Slowest relaxation of a stirred mixture of 3 species

N particles react by
A + B ⇌ 2C, k = 4 forward, 6 back
A + C ⇌ 2C, k = 4 forward, 6 back
2B ⇌ B + C, k = 3 forward, 3 back
at rates k·nn′/N, or k·n(n − 1)/N for like reactants. Bound the master equation's least nonzero decay rate Δ, over all compositions, as N → ∞.

All bounds are rounded outwards (lower ones down, upper ones up). The percentage width comes from the printed bounds.

Write dp/dt = −Hp/N. Detailed balance holds at A:B:C = 3:2:2, so H is similar to a sum of positive terms hᵢⱼ, one for each pair of particles. Two particles: H = [[4,0,−12], [0,4,−12], [−4,−4,24]] on AB,AC,CC; H = [[6,−3], [−6,3]] on BB,BC; and H = 0 on any other pair. So a pair term has norm 28.

Upper bounds. The fractions obey a′ = −4ab − 4ac + 12c², b′ = −4ab − 3b² + 3bc + 6c², c′ = 8ab + 4ac + 3b² − 3bc − 18c². Near an equilibrium, linear observables are eigenfunctions up to an error of order 1/√N, so each nonzero eigenvalue x of the linearized dynamics is at least Δ. Among the species present, its matrix is minus the Jacobian. For absent species it is instead minus the rate matrix of one such particle in that background, which counts as lost when a reaction leaves two of them. For example, by composition A:B:C,
1:0:0 has [[0,0,0], [0,4,0], [0,0,4]], x(x − 4)² = 0, so Δ ≤ 4.
3:2:2 has [[16,12,−36], [8,18,−30], [−24,−30,66]]/7, x(7x² − 100x + 96) = 0, so Δ ≤ (50 − 2√457)/7 ≤ 1.035.

Lower bounds. H² sums products of pair terms that coincide (≥ 0), share one particle (T) or are disjoint (R ≥ 0). If T + tR ≥ κH for n particles and some fixed t, averaging over the n-subsets of N particles gives T + tR(n − 3)/(N − 3) ≥ κH(N − 2)/(n − 2). For large N the left side is at most H², so Δ ≥ κ/(n − 2). For n = 3, κ is the least generalized eigenvalue away from the zero mode. On the class of connected states on which H acts:
AAB,AAC,ABB,ABC,ACC,BBB,BBC,BCC,CCC: H = [[8,0,0,0,−12,0,0,0,0], [0,8,0,0,−12,0,0,0,0], [0,0,14,−3,0,0,0,−12,0], [0,0,−6,11,0,0,0,−12,−36], [−8,−8,0,0,32,0,0,0,−36], [0,0,0,0,0,18,−6,0,0], [0,0,0,0,0,−18,12,−6,0], [0,0,−8,−4,0,0,−6,30,0], [0,0,0,−4,−8,0,0,0,72]], T = [[32,0,0,0,−144,0,0,0,432], [0,32,0,0,−144,0,0,0,432], [0,0,128,−48,0,0,72,−156,108], [0,0,−96,176,192,0,72,−84,−1980], [−96,−96,0,96,704,0,0,0,−2736], [0,0,0,0,0,270,−126,36,0], [0,0,48,24,0,−378,180,−198,0], [0,0,−104,−28,0,108,−198,354,144], [64,64,24,−220,−608,0,0,48,3600]], κ = −11.00
That proves nothing.

Lower bounds on Δ as n grows. Knabe's version uses only the n-particle gap ε and the pair term's norm, and the other columns are κ/(n − 2):
n | largest matrix | gap ε of H ≥ | Knabe (ε − 28)/(n − 2) | t = 0 | t = 1 | t = 100 | seconds
3 | 9 | 1.472 | none | fails (≈ −11) | fails (≈ −11) | fails (≈ −11) | 0.01
4 | 14 | 2.574 | none | fails (≈ −6.2) | fails (≈ −5.0) | fails (≈ −1.6) | 0.01
5 | 20 | 3.533 | none | fails (≈ −4.3) | fails (≈ −3.1) | fails (≈ −0.17) | 0.01
7 | 35 | 5.397 | none | fails (≈ −2.6) | fails (≈ −1.5) | 0.716 | 0.01
10 | 65 | 8.366 | none | fails (≈ −1.5) | fails (≈ −0.51) | 0.981 | 0.02
15 | 135 | 13.55 | none | fails (≈ −0.72) | 0.160 | 1.017 | 0.09
25 | 350 | 23.93 | none | fails (≈ −0.17) | 0.561 | 1.0258 | 0.7

So 1.0258 ≤ Δ ≤ 1.035, a width of 0.89% of the upper bound. A worst state (uncertified) at n = 25, t = 100 has mean composition 43:30:27%, against 43:29:29% (100% in all before rounding) for the best equilibrium above.